Bounds on the magnetization curve of the mixed-spin (1, 3/2) Heisenberg antiferromagnet on the two-sublattice hyperhoneycomb lattice, J = (1, 1)

Spins 1 (A sites) and 3/2 (B sites) sit on the infinite hyperhoneycomb lattice (the three-coordinated net (10,3)-b). Its 3D cell has four sites (A1, A2, B1, B2), and B1(0,1,0) is B1 shifted by (0,1,0) cells. Each cell's six bonds form two symmetry classes:
class 1, J₁ = 1: A1–B2, A2–B1 (making dimers)
class 2, J₂ = 1: A1–B1, A1–B1(0,1,0), A2–B2(0,0,−1), A2–B2(1,0,−1) (making chains)
H = Σ J Sᵢ·Sⱼ − h Σ Sᶻᵢ counts each bond once, with ħ = 1. Bound the ground-state energy per site e at every h ≥ 0, and the field h* at which all spins become polarized.

Decimal bounds and ranges are rounded outwards (lower ends down, upper ends up). Gaps come from the rounded bounds.

Let c₁, c₂ be the mean of ⟨S·S⟩ over each class, and m that of ⟨Sᶻ⟩, which by site letter is m = (1/2)m(A) + (1/2)m(B). Then e = (1/2)c₁ + c₂ − hm. A piece with total spin T has Tᶻ ≤ T, so any rising line under its levels, plotted against T, is an operator inequality in Tᶻ. Averaged over the piece's symmetry copies, it holds for these means in any state. S₁, S₂, … are a piece's spins as listed, and a sum of spins shares its letter with its quantum number.

The bond A1–B2 has levels −5/2, −1, 3/2 at T = 1/2, 3/2, 5/2, so c₁ ≥ max[−5/2, (3/2)m(A) + (3/2)m(B) − 13/4, (5/2)m(A) + (5/2)m(B) − 19/4].
The bond A1–B1 likewise gives c₂ ≥ max[−5/2, (3/2)m(A) + (3/2)m(B) − 13/4, (5/2)m(A) + (5/2)m(B) − 19/4].
(a) On the three-arm star {A1, B1, B2, B1(0,1,0)}, K = S₂+S₃+S₄ and T = S₁+K give S₁·K = (1/2)T(T+1) − (1/2)K(K+1) − 1. Its lowest level for each T is −5/2, −7/2, −9/2, −11/2, −1, 9/2 at T = 1/2, 3/2, 5/2, 7/2, 9/2, 11/2, and Tᶻ averages to m(A) + 3m(B). So
  c₁ + 2c₂ ≥ max[−11/2, (9/2)m(A) + (27/2)m(B) − 85/4, (11/2)m(A) + (33/2)m(B) − 103/4].

Minimizing e under these, with c₁ ≤ 3/2, c₂ ≤ 3/2, |m(A)| ≤ 1 and |m(B)| ≤ 3/2, gives a broken line:
h | optimal c₁, c₂ | optimal m(A), m(B) | e ≥
0 to 9/2 | −11/6, −11/6 | −1/3, 23/18 | −11/4 − (17/36)h
9/2 to 15/2 | −1, −1 | 2/9, 23/18 | −3/2 − (3/4)h
above 15/2 | 3/2, 3/2 | 1, 3/2 | 9/4 − (5/4)h
As e is concave in h, and its slope is at least −5/4, only the corners need proof, each by a positive combination of the inequalities:
  h = 0: e = (1/2)(c₁ + 2c₂) ≥ −11/4
  h = 9/2: e = (1/4)(2c₁ − 3m(A) − 3m(B)) + (1/2)(2c₂ − 3m(A) − 3m(B)) ≥ −13/8 − 13/4 = −39/8
  h = 15/2: e = (1/4)(2c₁ − 5m(A) − 5m(B)) + (1/2)(2c₂ − 5m(A) − 5m(B)) ≥ −19/8 − 19/4 = −57/8

Trial states give upper bounds. In the cone state the spins have azimuth 0° at A1, 0° at A2, 180° at B1, 180° at B2 in every cell, and one polar angle θ. So e ≤ −(9/4) sin²θ + (9/4) cos²θ − (5/4)h cos θ, which is least at cos θ = (5/36)h, up to 1.
State 1 has A1 and A2 down and the rest up: c₁ = −3/2, c₂ = −3/2 and m = 1/4, so e ≤ −9/4 − (1/4)h.
State 2 has all spins up: c₁ = 3/2, c₂ = 3/2 and m = 5/4, so e ≤ 9/4 − (5/4)h.

The pieces are added one at a time below. Gaps are relative to 2.250, the size of the trial energy at h = 0. The last column is what the inequalities allow once e is at most the trial energy, before that is rounded.
h | e ≥ from bonds | with (a) | e ≤ | gap | m over its saturated value
0 | −3.750 | −2.750 | −2.250 (state 1) | 22% | ≤ 0.47
2 | −4.250 | −3.695 | −2.750 (state 1) | 42% | ≤ 0.64
4 | −4.750 | −4.639 | −3.638 (cone) | 44% | 0.17 to 0.80
6 | −6.000 | −6.000 | −5.375 (cone) | 28% | 0.35 to 0.94

Above h = 15/2 the lower bound equals the polarized state's energy, so h* ≤ 15/2 = 7.5. The cone is lower than that state up to h = 36/5. Small tilts εu, with u = 3, 3, −2, −2 on A1, A2, B1, B2, do better. As Σ(uᵢ − uⱼ)² is 50 and 100 by class, they change a cell's energy by ε²/2 times hΣSᵢuᵢ² − ΣJSᵢSⱼ(uᵢ − uⱼ)² = 30h − 225, which is negative for h < 15/2. So h* = 15/2 exactly.